Ground-state phase diagram of the lattice gas on the square lattice

The infinite square lattice consists of the integer points (x, y), with metric R² = x² + y². Each site has an occupation n = 0 or 1, and H = Σ V nᵢnⱼ + Σ W nᵢnⱼnₖ − Σ μ nᵢ, counting each pair once, with couplings labelled by symmetry class. W acts on every image of the straight row (0,0), (1,0), (2,0) (2 per site).

class | R² | example | pairs per site
1 | 1 | (0,0) to (1,0) | 2

Bound the ground-state energy per site, E₀, for all real V₁, W and μ.

With spatial averages θ = ⟨n⟩, P = ⟨nᵢnⱼ⟩ and T = ⟨nᵢnⱼnₖ⟩, the energy per site is E = −μθ + 2V₁P₁ + 2WT. An inequality that holds in every state of a small cluster can be averaged over all the cluster's symmetry images. That makes it a linear constraint on these moments in any configuration, periodic or not. Below, a, b, c, … are the values on a cluster's sites, in order, and brackets give the classes of their pairs.

On the pair a (0,0), b (1,0) [in class 1], L₁ = ⟨(1−a)(1−b)⟩ = 1 − 2θ + P₁ ≥ 0.
On the straight row a (0,0), b (1,0), c (2,0) [ab, bc in class 1; abc in T], ⟨ab(1−c) + bc(1−a)⟩ = 2P₁ − 2T, so L₂ = P₁ − T ≥ 0.
On the sites of L₂, L₃ = ⟨b(1−a)(1−c)⟩ = θ − 2P₁ + T ≥ 0.

These, with the obvious T ≥ 0, enclose a polytope with 4 vertices. As E is linear, its least value at a vertex bounds E₀ from below.

vertex | k with Lₖ = 0 | θ | P₁ | T | E
I | 1, 2, 3 | 1 | 1 | 1 | 2V₁ + 2W − μ
II | 2, 3 | 0 | 0 | 0 | 0
III | 1, 2 | 1/2 | 0 | 0 | −μ/2
IV | 1, 3 | 2/3 | 1/3 | 0 | (2V₁ − 2μ)/3

Periodic structures realize these:
I: the full lattice.
II: the empty lattice.
III: particles only where x + y ≡ 0 mod 2 (2-site √2×√2 cell).
IV: vacancies only where x − y ≡ 0 mod 3 (3-site cell).

As all 4 are realized, the bound is always exact. A realized vertex is a ground state wherever no adjacent vertex (in brackets) is lower:
I: μ ≥ 2V₁ + 2W (II), μ ≥ 4V₁ + 4W (III), μ ≥ 4V₁ + 6W (IV).
II: 2V₁ + 2W ≥ μ (I), μ ≤ 0 (III), V₁ ≥ μ (IV).
III: 4V₁ + 4W ≥ μ (I), μ ≥ 0 (II), 4V₁ ≥ μ (IV).
IV: 4V₁ + 6W ≥ μ (I), μ ≥ V₁ (II), μ ≥ 4V₁ (III).

The last table starts from the box in which each moment has its own range, and admits the Lₖ by cluster size. It counts the region's vertices and those that a structure realizes. The searches whose results were kept took under 0.01 s, with candidate clusters and inequalities already listed.

inequalities | vertices | realized | relative volume
none | 8 | 2 | 36.0
up to 2 sites | 8 | 3 | 27.0
up to 3 sites | 4 | 4 | 1.00